One electron in F₃C³²⁺, with neighbouring nuclei 0.5 bohr apart

Nuclei of charges 6, 9, 9 and 9 are fixed with the last three 0.5 bohr from the first, in a plane at 120°. In atomic units and in the continuum, an electron has h = −∇²/2 − Σ Zₖ/rₖ. Bound its lowest level E.

Final and intermediate bounds are rounded outwards (lower ones down, upper ones up), with their coefficients rounded in the safe direction and distances between nuclei down. Gaps come from the printed bounds.

1. The united atom. With kinetic shares 2/11, 3/11, 3/11, 3/11, h is an average of atoms of charge 33, so E ≥ −33²/2 = −544.5.

2. One function on each nucleus. With K = (κ² − ∇²)/2, each 1/rₖ is K/κ on e^(−κrₖ) and at most K/(2κ) on its K-orthogonal complement (Coulomb Sturmians). In K's inner product their normalized overlap is S = (1 + κd)e^(−κd) at distance d. So h's nth level is at least −κ²/2 if Σ Zₖ + λₙ ≤ 2κ, where λₙ is the nth largest eigenvalue of SₖₗZₗ.
At κ = 21.1, S is at most 0.0004 (d = 0.5) and 0.0001 (d = 0.5√3), and λ₁ is at most the largest row sum with the weights 0.01, 1, 1, 1:
nucleus 1: 6 + (27·0.0004)/0.01 = 7.08
nuclei 2, 3 and 4: 9 + 0.06·0.0004 + 18·0.0001 ≤ 9.002
As 33 + 9.002 ≤ 2·21.1, E ≥ −21.1²/2 ≥ −222.61.

3. A ball around each nucleus. For any vector field F, −∇² ≥ div F − F². Take F outward, of size Z(1 − x²) with x = r/a, in disjoint balls of radius a, and zero outside. In a ball that leaves the potential −W, with W ≤ Z²(1 − x²)²/2 + 2Zx/a + Σ Zₖ/(dₖ − ax), summed over the other nuclei at distances dₖ. That sum is convex, so it lies below its chord. The resulting quartic is convex for x ≥ 0.6, and below that x² − x⁴/2 ≥ 0.82x². Outside the balls the attraction is harmonic, so it peaks on a surface, where it's below W. Hence E ≥ −max W.
Nucleus 1, a = 0.2: the chord runs from 27/0.5 = 54 to 27/0.3 = 90, so
W ≤ 72 + 96x − 36x² + 18x⁴ ≤ max(72 + 0.6·96 − 0.36·29.52, 150) = 150.
Nuclei 2, 3 and 4, a = 0.3: the chord runs from 6/0.5 + 18/0.866 ≤ 32.79 to 6/0.2 + 18/0.566 ≤ 61.81, so
W ≤ 73.29 + 89.02x − 81x² + 81x⁴/2 ≤ max(73.29 + 0.6·89.02 − 0.36·66.42, 121.81) = 121.81.
So E ≥ −150.

4. A trial state. Put e^(−s) at nucleus 2, with s = 9r. Its kinetic energy is (1/2)·9², and its potential is 9·v(s), with v = 1/s − (1/s + 1)e^(−2s).
Charge 9 at the centre: v = 1.
Charge 6 at distance 0.5: s = 4.5 and v ≥ 0.22207.
Charge 18 at distance 0.5√3: s ≤ 7.7943 and v ≥ 0.12829.
So E ≤ (1/2)·9² − 9·(9 + 6·0.22207 + 18·0.12829) ≤ −73.27.

Result: −150 ≤ E ≤ −73.27. Relative to the trial state's total binding, 73.27, the gaps are 643% (united atom), 204% (Sturmians) and 105% (balls). A Gaussian basis gives −76.80 (uncertified), 73.2 above the lower bound and 3.53 below the upper. The nuclei repel by 162/0.5 + 243/(0.5√3) ≥ 604.59, so the total is at least 454.59, above the −81/2 of separated nuclei.

Second case. Nuclei of charges 6, 9, 9 and 9 are fixed with the last three 0.8 bohr from the first, in a plane at 120°.

1. The united atom. As in the last case.

2. A ball around each nucleus.
Nucleus 1, a = 0.32: the chord runs from 27/0.8 = 33.75 to 27/0.48 = 56.25, so
W ≤ 51.75 + 60x − 36x² + 18x⁴ ≤ max(51.75 + 0.6·60 − 0.36·29.52, 93.75) = 93.75.
Nuclei 2, 3 and 4, a = 0.48: the chord runs from 6/0.8 + 18/1.385 ≤ 20.50 to 6/0.32 + 18/0.905 ≤ 38.64, so
W ≤ 61 + 55.64x − 81x² + 81x⁴/2 ≤ max(61 + 55.64²/(4·66.42), 76.14) = 76.14.
So E ≥ −93.75.

3. A trial state. Put e^(−s) at nucleus 2, with s = 9r. Its kinetic energy is (1/2)·9², and its potential is 9·v(s), with v = 1/s − (1/s + 1)e^(−2s).
Charge 9 at the centre: v = 1.
Charge 6 at distance 0.8: s = 7.2 and v ≥ 0.13888.
Charge 18 at distance 0.8√3: s ≤ 12.471 and v ≥ 0.080186.
So E ≤ (1/2)·9² − 9·(9 + 6·0.13888 + 18·0.080186) ≤ −60.98.

Result: −93.75 ≤ E ≤ −60.98. Relative to the trial state's total binding, 60.98, the gaps are 793% (united atom) and 53.7% (balls). The nuclei repel by 162/0.8 + 243/(0.8√3) ≥ 377.87, so the total is at least 284.12, above the −81/2 of separated nuclei.

Third case. Nuclei of charges 6, 9, 9 and 9 are fixed with the last three 3 bohr from the first, in a plane at 120°.

1. The united atom. As in the last case.

2. A ball around each nucleus.
Nucleus 1, a = 1.2: the chord runs from 27/3 = 9 to 27/1.8 = 15, so
W ≤ 27 + 16x − 36x² + 18x⁴ ≤ max(27 + 16²/(4·29.52), 25) ≤ 29.17.
Nuclei 2, 3 and 4, a = 1.8: the chord runs from 6/3 + 18/5.196 ≤ 5.465 to 6/1.2 + 18/3.396 ≤ 10.31, so
W ≤ 45.965 + 14.85x − 81x² + 81x⁴/2 ≤ max(45.965 + 14.85²/(4·66.42), 20.315) ≤ 46.80.
So E ≥ −46.8.

3. A trial state. Put e^(−s) at nucleus 2, with s = 9r. Its kinetic energy is (1/2)·9², and its potential is 9·v(s), with v = 1/s − (1/s + 1)e^(−2s).
Charge 9 at the centre: v = 1.
Charge 6 at distance 3: s = 27 and v ≥ 0.037037.
Charge 18 at distance 3√3: s ≤ 46.766 and v ≥ 0.021383.
So E ≤ (1/2)·9² − 9·(9 + 6·0.037037 + 18·0.021383) ≤ −45.96.

Result: −46.8 ≤ E ≤ −45.96. Relative to the trial state's total binding, 45.96, the gaps are 1085% (united atom) and 1.8% (balls). The nuclei repel by 162/3 + 243/(3√3) ≥ 100.76, so the total is at least 53.96, above the −81/2 of separated nuclei.